²⁰N in the p1/2–s1/2–d5/2 shell model with a surface delta force

²⁰N is modelled as one proton and seven neutrons outside an inert ¹²C core, in the finite basis of the orbits 0p1/2, 1s1/2 and 0d5/2 at ε = 0, 3.1 and 3.9 MeV. They interact only through the surface delta force −4πA δ(Ω₁₂), with all radial integrals set to 1 and A = 1 MeV for pairs of isospin 0 and 0.8 MeV for isospin 1. Bound the ground-state energy E, the lowest of 186 levels.

Bounds are rounded outwards (lower ones down, upper ones up). Gaps come from the printed numbers, and each set of other percentages is rounded to sum to 100%, counting any unlisted rest.

Diagonal elements of the interaction V, in MeV:
p1/2–p1/2, J = 0, 1: −0.80, −1.00
p1/2–s1/2, J = 0, 1: −2.00, −1.33 (T = 0) and 0, −0.53 (T = 1)
p1/2–d5/2, J = 2, 3: −2.00, −1.14 (T = 0) and 0, −0.69 (T = 1)
s1/2–s1/2, J = 0, 1: −0.80, −1.00
s1/2–d5/2, J = 2, 3: −0.80, −2.00 (T = 0) and −0.96, 0 (T = 1)
d5/2–d5/2, J = 0…5: −2.40, −1.63, −0.55, −0.91, −0.23, −1.43
Between J = 0 pairs in p1/2, s1/2, d5/2, V ≈ [−0.80, −0.80, −1.39; −0.80, −0.80, −1.39; −1.39, −1.39, −2.40].

Average over all determinants of protons (p1/2)¹, neutrons (p1/2)² (s1/2)² (d5/2)³. Pair counts times means of the unrounded V, isospin 0 then 1, are 1.5·(−1.000) + 1.5·(−0.800) for p1/2–p1/2, 1·(−1.500) + 5·(−0.400) for p1/2–s1/2, 1.5·(−1.500) + 7.5·(−0.400) for p1/2–d5/2, 1·(−0.800) for s1/2–s1/2, 6·(−0.400) for s1/2–d5/2 and 3·(−0.480) for d5/2–d5/2. With Σε = 17.9, this centroid, which E can't exceed, is about 1.81.

H is the sum over 28 pairs of V + (ε₁ + ε₂)/7, whose lowest eigenvalues, with their (J, T), are at least −3.209 (0⁺, 1), −2.166 (1⁺, 0), −1.858 (3⁺, 0) and −1.558 (0⁻, 0). So E ≥ 28·(−3.209) ≥ −89.86. By Yang's bound one pair state holds at most 8·14/(2·20) = 14/5 pairs, so filling the multiplets gives E ≥ (42/5)·(−3.209) + (42/5)·(−2.166) + (56/5)·(−1.858) ≥ −65.96.

Minimizing ⟨H⟩ over two-body density matrices that obey necessary conditions gives a lower bound. Coupled to good angular momentum, the matrix has 30 entries, with ⟨T²⟩ ≥ 12. D, Q and G require ⟨O†O⟩ ≥ 0 for O = aa, a†a† and a†a, and T1 and T2 require ⟨O†O + OO†⟩ ≥ 0 for a†a†a† and a†a†a, in blocks labelled by the rank, parity and isospin of O. Where a row's optimum clearly violates a block not yet imposed, one is named. The last row gives up isospin averaging, to fix exactly Z = 1 valence proton.
conditions | blocks, largest size | E ≥ | gap | violated eigenvalue | time
D | 16, 3 | −89.84 | 4775% | G(1⁺, 0): −3.7 | 20 ms
DQ | 32, 3 | −89.45 | 4754% | G(1⁺, 0): −3.0 | 40 ms
DG | 36, 3 | −6.80 | 358% | T2(1/2⁻, 1/2): −0.30 | 50 ms
DQG | 52, 3 | −6.80 | 358% | T2(1/2⁻, 1/2): −0.30 | 60 ms
+T1 | 75, 8 | −5.84 | 307% | T2(3/2⁺, 1/2): −0.15 | 0.1 s
+T2 | 102, 24 | −3.90 | 204% | – | 0.3 s
+sharp Z | 110, 48 | −1.62 | 82% | – | 2 s
From above, Hartree–Fock (0.2 s) gives 0.96 and diagonalization in the better parity sector (90 states, 30 ms) gives −0.07. So −1.62 ≤ E ≤ −0.07 MeV, with the lower bound from the +sharp Z row, whose own certificate isn't printed. Gaps to that upper bound are shares of 1.88 MeV, the trial state's gain below the centroid.

In the trial state, the DQG certificate's squares make up its gap of 6.73 MeV (G 69%, D 31%). Of its 20 G blocks, these matter most. Listed, from unrounded values, are the lowest eigenvalue at the DQ optimum, the MeV lost if the block is dropped, its squares' value in the trial state, and the main transitions in its leading square.
block | eigenvalue | loss | value | transitions
(1⁺, 0) | −3.00 | 5.4 | 1.63 | 99% d5/2→d5/2
(3⁺, 0) | −2.31 | 4.0 | 0.78 | 50% d5/2→s1/2, 28% d5/2→d5/2, 22% s1/2→d5/2
(2⁻, 0) | −2.56 | 0.90 | 0.47 | 88% d5/2→p1/2, 12% p1/2→d5/2
(1⁻, 0) | −2.71 | 0.53 | 0.25 | 67% s1/2→p1/2, 33% p1/2→s1/2
(3⁻, 0) | −2.56 | 0.38 | 0.18 | 87% d5/2→p1/2, 13% p1/2→d5/2
(0⁻, 0) | −2.71 | 0.28 | 0.03 | 98% s1/2→p1/2
(0⁺, 1) | 1.21 | 0.027 | 1.10 | 42% d5/2→d5/2, 36% p1/2→p1/2, 22% s1/2→s1/2

The orbits' occupations (uncertified), and the number of pairs in the fullest J = 0 isotriplet, with I the total spin:
optimum | p1/2 | s1/2 | d5/2 | pairs | ⟨I²⟩
DQ | 2.00 | 1.63 | 4.37 | 28.00 | −245.8
DQG | 1.94 | 1.90 | 4.17 | 1.85 | 0.0
+T1 | 2.06 | 1.57 | 4.37 | 1.91 | 0.4
+T2 | 2.52 | 1.74 | 3.75 | 1.97 | 0.1
Hartree–Fock | 3.00 | 1.68 | 3.32 | 1.50 | 8.1
diagonalization | 2.90 | 1.74 | 3.36 | 1.49 | 6.0

The lowest level of each of these spins, with the same H, has these two lower bounds and upper bound:
I | DQG | +T2, proton number fixed exactly | E ≤
0 | −6.80 | −1.08 | 0.34
1 | −6.66 | −1.48 | 0.56
2 | −6.36 | −1.00 | −0.07
3 | −5.88 | −0.25 | 0.14
4 | −5.14 | 0.79 | 1.99
5 | −4.14 | 2.21 | 2.33
6 | −2.91 | 3.97 | 5.36
These figures can't order I = 0, 1 or 3 against I = 2. Above the I = 2 level, I = 4 lies at 0.86 to 2.99, I = 5 lies at 2.28 to 3.33 and I = 6 lies at 4.04 to 6.36 MeV.